Stability against breakup of d K⁺ d̄ μ⁻

Four point charges move in continuous three-dimensional space, with H = Σ pᵢ²/2mᵢ + Σᵢ<ⱼ qᵢqⱼ/rᵢⱼ and ħ = 1. Particles 1 to 4 are d, d̄, K⁺, μ⁻, with charges +1, −1, +1, −1 and masses 17.75, 17.75, 4.672, 1 in muon masses, so that energies are in muonic hartree. Only Coulomb forces act, and nothing decays. E is the bottom of the spectrum, at zero total momentum. Labels such as 12 name groups of particles. Is there a bound state, and by how much?

All bounds are rounded outwards (lower ones down, upper ones up). Percentages come from the printed numbers and, except the first trial function's, are rounded down.

By the HVZ theorem the continuum starts at the lowest breakup into two fragments. A trial energy proves binding only against lower bounds on those. A fragment with no attraction counts as 0, and a pair with attraction −g/r and ν = 1/mᵢ + 1/mⱼ has −g²/(2ν). Triples are bounded below by a verified local energy (Barta) or by their pairs. Upper bounds come from Gaussians or from their own breakups. Rounded outwards:
12 (d d̄): g = 1, ν = 1/17.75 + 1/17.75, energy −4.4375
14 (d μ⁻): g = 1, ν = 1/17.75 + 1, energy [−0.473334, −0.473333]
23 (d̄ K⁺): g = 1, ν = 1/17.75 + 1/4.672, energy [−1.849256, −1.849255]
34 (K⁺ μ⁻): g = 1, ν = 1/4.672 + 1, energy [−0.411848, −0.411847]
123 (d d̄ K⁺): [−4.444880, −4.437500], not shown to be below its pair 12
124 (d d̄ μ⁻): [−4.444640, −4.437500], not shown to be below its pair 12
134 (d K⁺ μ⁻): [−0.493070, −0.490802], at least 3.6% below its pair 14
234 (d̄ K⁺ μ⁻): [−1.852240, −1.849255], not shown to be below its pair 23

The breakups are:
fragments | their charges | energy
12 + 34 | 0, 0 | [−4.849348, −4.849347]
124 + 3 | −1, +1 | [−4.444640, −4.437500]
123 + 4 | +1, −1 | [−4.444880, −4.437500]
14 + 23 | 0, 0 | [−2.322590, −2.322588]
234 + 1 | −1, +1 | [−1.852240, −1.849255]
134 + 2 | +1, −1 | [−0.493070, −0.490802]
13 + 24 | +2, −2 | 0
The lowest is 12 + 34.

A first trial function is exp(−Σ aᵢⱼrᵢⱼ²), with a₁₂ = 22, a₁₄ = 0.0031, a₂₃ = 0.026, a₃₄ = 0.19 and the rest zero. Its kinetic energy is (3/2)Σaν ≈ (3/2)(22 × 0.1127 + 0.0031 × 1.056 + 0.026 × 0.2704 + 0.19 × 1.214) ≈ 4.08. Each ⟨1/r⟩ is √(8/(πΩ)), where Ω is the pair's resistance in a network of conductances aᵢⱼ: Ω₁₂ = 0.04545, Ω₁₃ = 34.46, Ω₁₄ = 38.54, Ω₂₃ = 34.42, Ω₂₄ = 38.51, Ω₃₄ = 5.188. The potential energy is −7.485 + 0.2718 − 0.2570 − 0.2720 + 0.2571 − 0.7006 ≈ −8.19. The total, about −4.11, is 15% short of −4.849348.

Sums of such Gaussians, with every aᵢⱼ locally optimized as a random search adds terms, under a growing cap on their widths, give in ball arithmetic the upper bounds U. Margins are relative, and rounded down.
Gaussians | U | margin below −4.849348 | seconds
1 | −4.1136 | −15.2% | 0.2
3 | −4.7583 | −1.88% | 0.5
8 | −4.8384 | −0.226% | 1.5
20 | −4.848624 | −0.0150% | 3.5
60 | −4.849212 | −0.00281% | 6.6
200 | −4.849288 | −0.00124% | 22

The best U stays 5.9×10⁻⁵ above the fragments' upper bound, with ⟨r₁₄⟩ = 64 in the last trial state. So no binding is found, though these bounds don't exclude it. A separate splitting of H into triples gives E ≥ −4.895, so the binding energy is at most 0.0457.